A waveguide of width 2 with three bulges

x | 0 | 2 | 4 | 8 | 14 | 16 | 17 | 21 | 24 | 26
ceiling | 2 | 5 | 4 | 1 | 3 | 3 | 1 | 0 | 1 | 0
floor | 0 | 1 | 0 | −1 | 0 | −1 | −2 | −1 | −3 | −2

Two hard walls run straight between these heights, and level beyond them. Bound the eigenvalues λₙ of −∇² below the continuum.

Bounds are rounded outwards (lower ones down, upper ones up), and all levels with the potential V are rounded down. Gaps and percentages come from the printed numbers, and those over 300% keep two significant digits.

The continuum's edge is π²/4 = 2.467401. A cross-section of width w costs at least V = π²/w², so the lowest level of −f″ + Vf is a lower bound. Trial states f(x) times the local transverse ground state instead see W = V + (π²(a² + ab + b²)/3 + (a − b)²/4)/w², where a and b are the floor's and ceiling's slopes. So every level of −f″ + Wf is an upper bound (Born–Huang).

x | w | a, b | Ww²
0 to 2 | 2 to 4 | 1/2, 3/2 | 25π²/12 + 1/4 = 20.81
2 to 4 | 4 | −1/2, −1/2 | 5π²/4 = 12.34
4 to 8 | 4 to 2 | −1/4, −3/4 | 61π²/48 + 1/16 = 12.61
8 to 14 | 2 to 3 | 1/6, 1/3 | 115π²/108 + 1/144 = 10.52
14 to 16 | 3 to 4 | −1/2, 0 | 13π²/12 + 1/16 = 10.75
16 to 17 | 4 to 3 | −1, −2 | 10π²/3 + 1/4 = 33.15
17 to 21 | 3 to 1 | 1/4, −1/4 | 49π²/48 + 1/16 = 10.14
21 to 24 | 1 to 4 | −2/3, 1/3 | 10π²/9 + 1/4 = 11.22
24 to 26 | 4 to 2 | 1/2, −1/2 | 13π²/12 + 1/4 = 10.94

At the energy edge − κ², the solution that decays on the left starts with f′/f = κ. By Sturm, a level lies lower exactly if f has a node or ends with f′/f < −κ. In unit steps, integrate with each step's least V at κ = 1.3, and with its largest W at κ = 1.1. The integration carries unrounded values.

to x | w there | least V | f′/f | largest W | f′/f
1 | 3 | 1.097 | 0.730 | 5.203 | 1.965
2 | 4 | 0.617 | 0.316 | 2.312 | 1.113
3 | 4 | 0.617 | 0.110 | 0.771 | 0.226
4 | 4 | 0.617 | −0.054 | 0.771 | −0.281
5 | 7/2 | 0.617 | −0.237 | 1.029 | −0.761
6 | 3 | 0.806 | −0.273 | 1.401 | −2.287
7 | 5/2 | 1.097 | 0.021 | 2.017 | node
8 | 2 | 1.579 | 0.650 | 3.151 | –
9 | 13/6 | 2.102 | 1.089 | 2.629 | –
10 | 7/3 | 1.813 | 1.027 | 2.240 | –
11 | 5/2 | 1.579 | 0.916 | 1.932 | –
12 | 8/3 | 1.388 | 0.808 | 1.683 | –
13 | 17/6 | 1.229 | 0.705 | 1.479 | –
14 | 3 | 1.097 | 0.607 | 1.310 | –
15 | 7/2 | 0.806 | 0.396 | 1.195 | –
16 | 4 | 0.617 | 0.160 | 0.878 | –
17 | 3 | 0.617 | −0.009 | 3.683 | –
18 | 5/2 | 1.097 | 0.283 | 1.622 | –
19 | 2 | 1.579 | 0.752 | 2.534 | –
20 | 3/2 | 2.467 | 1.249 | 4.506 | –
21 | 1 | 4.386 | 1.882 | 10.138 | –
22 | 2 | 2.467 | 1.336 | 11.216 | –
23 | 3 | 1.097 | 0.735 | 2.804 | –
24 | 4 | 0.617 | 0.318 | 1.246 | –
25 | 3 | 0.617 | 0.111 | 1.216 | –
26 | 2 | 1.097 | 0.364 | 2.736 | –

The first ends above −1.3 with no node, so no level is below 0.7774. The second has a node, so λ₁ ≤ 1.258. These and finer steps give these levels, where with V only the first is a bound:

step | levels with V | with W
1 | 0.8079, 0.9424, 1.081, 1.293, 1.486, 1.825, 1.945, 2.111, 2.307 | 1.230, 1.500, 1.952, 2.082, 2.137
1/4 | 0.8523, 1.028, 1.247, 1.410, 1.577, 1.970, 2.076, 2.3848, 2.4428 | 1.142, 1.378, 1.532, 1.918, 1.951, 2.3908
1/32 | 0.8680, 1.058, 1.310, 1.449, 1.606, 2.015, 2.122, 2.4512 | 1.122, 1.345, 1.448, 1.869, 1.912, 2.321

Cutting off a lead 1.5 widths down with a Robin wall of coefficient κ leaves a tail that costs at least its threshold minus κ². So λₙ is at least the smaller of that and the cut region's n-th level, which finite elements bound by Lehmann–Goerisch. The same functions, with tails that decay at the rate κ, give upper bounds. Binding is the edge minus the upper bound.

n | κ | lower | upper | binding/edge | gap/binding
1 | 1.187 | 1.05661 | 1.05663 | 57.2% | 0.0014%
2 | 1.081 | 1.29836 | 1.29838 | 47.4% | 0.0017%
3 | 1.029 | 1.40796 | 1.40797 | 42.9% | 0.00094%
4 | 0.8841 | 1.68542 | 1.68544 | 31.7% | 0.0026%
5 | 0.8039 | 1.82097 | 1.82100 | 26.2% | 0.0046%
6 | 0.6021 | 2.10477 | 2.10480 | 14.7% | 0.0083%
7 | 0.3228 | 2.36310 | 2.36316 | 4.22% | 0.058%

Neumann cuts at x = 0 and 26 leave level 8 at or above 2.537, so exactly seven levels lie below the edge. Of the binding energies of the first seven, in steps of 1/32, V gives 113%, 121%, 109%, 130%, 133%, 125% and 330%, and W gives 95%, 96%, 96%, 77%, 86%, 40% and nothing. The stepped V also has one spurious level.